A Delsarte–Yudin test of an eigenspace embedding of the point graph of a generalized quadrangle of order (6, 4) as a ground state of 1/(r² + 1) on S⁸⁹

N = 175 classical particles lie on the unit sphere in ℝ⁹⁰, and r is the chord between two. The energy E sums 1/(r² + 1) over all 15225 pairs, and E₀ is its minimum. The candidate is the vertices of the point graph of a generalized quadrangle of order (6, 4), which is distance-regular with intersection array {30, 24; 1, 5}, projected on the eigenspace −5 of its adjacency matrix and normalized.

Bounds are rounded outwards (lower ones down, upper ones up). Unlike other decimals, differences from a bound (also as percentages) use its printed value.

A vertex has 30, 144 others at graph distances 1, 2. The eigenvalue equation for the inner products t_i at distance i reads 30t₁ = −5, 1 + 5t₁ + 24t₂ = −5t₁, so they are −1/6, 1/36. Their squares sum to 35/18 over all vertices, which confirms the dimension 175/(35/18) = 90.

With t = x·y = 1 − r²/2, a pair has f(t) = 1/(3 − 2t). The zonal polynomials of S⁸⁹ are P₁ = t, P₂ = (90t² − 1)/89, P₃ = (92t³ − 3t)/89, … Decimals are calculated from unrounded values, and then rounded.
t | partners n | f | P₂ | P₃
−1/6 | 30 | 3/10 | 3/178 | 2/2403
1/36 | 144 | 18/53 | −67/6408 | −949/1038096
So E/N = ½ Σ n f = 3069/106. The candidate's structure factors S_k = 1 + Σ n P_k are S₁ = 0, S₂ = 0, S₃ = 6440/7209, so it's a 2-design. Any configuration's S_k are sums of squares, and for h = Σ c_k P_k,
2E/N = 175c₀ − h(1) + Σ n (f − h) + Σ_(k≥1) c_k S_k.
A bound needs h ≤ f and c₁, c₂, … ≥ 0.

Interpolating f at its own −1/6, −1/6, 1/36, 1/36 gives Newton coefficients 3/10, 9/50, 162/1325, 5832/70225, and h = 0.3349726 + 0.2250007 P₁ + (51264/351125) P₂ + 0.08033928 P₃. It proves E₀/N ≥ 28.9169, and misses the candidate by (c₃S₃)/2 ≈ 0.0359.

In an ideal 2-design, the 174 partners would have Σt = −1, Σt² = 17/18. Radau quadrature puts them at −1 and the root of 3114t + 1, that is at −1, −0.0003, with weights 0.94, 173.06. Let h touch f nearby. The divided differences of f at −1, 0, 0 are
order 0: 1/5, 1/3, 1/3
order 1: 2/15, 2/9
order 2: 4/45
Newton's products expand as
t + 1 = 1 + P₁
(t + 1)t = 1/90 + P₁ + (89/90) P₂
So h = 677/2025 + (2/9) P₁ + (178/2025) P₂. The slack f − h = (4/45)(t + 1)t²/(3/2 − t) is nonnegative on [−1, 1). Hence E₀/N ≥ (175c₀ − h(1))/2 = (175 × 677/2025 − 29/45)/2, and
28.9308 ≤ E₀/N ≤ 28.9529.

These bounds differ by 0.0221, which is 11% of the 0.193 saved over random positions. Of the slack, 84.3% comes from t = −1/6 and 15.7% from t = 1/36.

Lower degrees give 28.889 (degree 1, contacts at −0.006).